The magnetization curve of the spin-(½, 3/2) Heisenberg comb

Each cell n ∈ ℤ has spins aₙ and bₙ of lengths ½ and 3/2 (ħ = 1), and

H = H₀ − h Sᶻ_total, with H₀ = Σₙ [−aₙ·aₙ₊₁ + 1.5 aₙ·bₙ].

Bound M, the ground state's Sᶻ per cell, for h ≥ 0.

Bounds on energies, M and h are rounded outwards (lower ones down, upper ones up). Widths come from the printed bounds.

Let e(h) be the ground-state energy per cell. At h = 2.5, the translates of

K = −0.75 a₁·a₂ − 0.25 a₂·a₃ + 0.5 a₁·b₁ + a₂·b₂ − aᶻ₁ − 1.5 aᶻ₂ − bᶻ₁ − 1.5 bᶻ₂

add up to H. The lowest sectors of K begin at −4.494 for total Sᶻ = 3/2 (20 states), −4.476 for 5/2 (12), −4.426 for 7/2 (5) and −4.125 for 9/2 (1). So e(2.5) ≥ −4.494.

Below, L ≤ e comes in the same way from clusters of up to seven spins, with the best added operator that cancels between translates. These are separate certificates, which are not printed, and L(2.5) = −4.47565 improves on the bound from K. A matrix-product state with ⟨H₀⟩ ≤ ε and magnetization m (both rounded safely) gives e ≤ U = ε − hm, rounded up. Reversing all spins shows that M ≥ 0 for h > 0. A ground state at h is a trial state at h′, so (h′ − h)M ≤ U(h) − L(h′), and the best h′ on each side gives the last column. A cluster certificate proves M = 2 for h > 3.001.

h | ε | m | U | L | proved M
0 | −1.97535 | 1 | −1.97535 | −1.97582 | within ±1.01
0.25 | −1.97535 | 1 | −2.22535 | −2.22571 | 0.9981 to 1.0002
0.5 | −1.97535 | 1 | −2.47535 | −2.47569 | 0.9990 to 1.0002
0.75 | −1.97535 | 1 | −2.72535 | −2.72567 | 0.99937 to 1.00018
1 | −1.97535 | 1 | −2.97535 | −2.97566 | 0.99953 to 1.00020
1.25 | −1.97535 | 1 | −3.22535 | −3.22566 | 0.99964 to 1.00024
1.5 | −1.97535 | 1 | −3.47535 | −3.47565 | 0.99971 to 1.00030
1.75 | −1.97535 | 1 | −3.72535 | −3.72565 | 0.99976 to 1.00040
2 | −1.97535 | 1 | −3.97535 | −3.97565 | 0.99979 to 1.00060
2.25 | −1.97535 | 1 | −4.22535 | −4.22565 | 0.9998 to 1.0012
2.5 | −1.97535 | 1 | −4.47535 | −4.47565 | 0.999 to 1.059
2.75 | −1.3724 | 1.2219 | −4.7326 | −4.74 | 1.02 to 1.57
3 | 0.87501 | 2 | −5.12499 | −5.12501 | 1.53 to 2
3.25 | 0.875 | 2 | −5.625 | −5.625 | 2

The trial energy −1.97535 − h exceeds L(0) by at most 0.00047 and L(2.5) by at most 0.0003, so 1 − 0.00047/h ≤ M ≤ 1 + 0.0003/(2.5 − h) in between. For 0.625 ≤ h ≤ 1.875, this keeps M within 0.9992 to 1.0005, where 1 is 1/2 of saturation. The trial state at h = 0 has, averaged over n, ⟨aᶻₙ⟩ = −0.303, ⟨bᶻₙ⟩ = 1.303, ⟨aₙ·aₙ₊₁⟩ = 0.132 and ⟨aₙ·bₙ⟩ = −1.229.

At h = 1.25, the rows 0.25 and 2.5 give (−2.22571 + 3.22535)/1 ≤ M ≤ (−3.22535 + 4.47565)/1.25. That interval depends on the cluster (a run of sites in the order a₁, b₁, a₂, …) as follows. The row a₁…a₃ beats the −4.494 of K on the same cluster, because K has only simple weights and no other added operator.

best of up to three clusters of each length, by the sum of both L | L(0.25) | L(2.5) | M(1.25) | width, as a part of saturation | time
a₁b₁a₂ | −2.299 | −4.511 | 0.92 to 1.03 | 5.5% | 0.09 s
a₁…b₂ | −2.244 | −4.494 | 0.981 to 1.015 | 1.7% | 0.2 s
a₁…a₃ | −2.2285 | −4.4775 | 0.9968 to 1.0018 | 0.25% | 0.3 s
a₁…b₃ | −2.2275 | −4.4775 | 0.9978 to 1.0018 | 0.20% | 1 s
first table (up to 7 spins) | −2.22571 | −4.47565 | 0.99964 to 1.00024 | 0.030% | 6 s

The rounded table can't prove an exactly flat plateau, but it limits how wide one can be. A state of magnetization M has ⟨H₀⟩ ≥ L + hM for every row of the first table. To be a ground state it must lie at or below every trial energy, which is possible only between the fields listed here for chosen values of M.

M | ⟨H₀⟩ ≥ | lowest h | highest h
0 | −1.97582 | 0 | (−1.97535 + 1.97582)/1 ≤ 0.01
1 | −1.97565 | 0 | (−1.3724 + 1.97565)/(1.2219 − 1) ≤ 2.72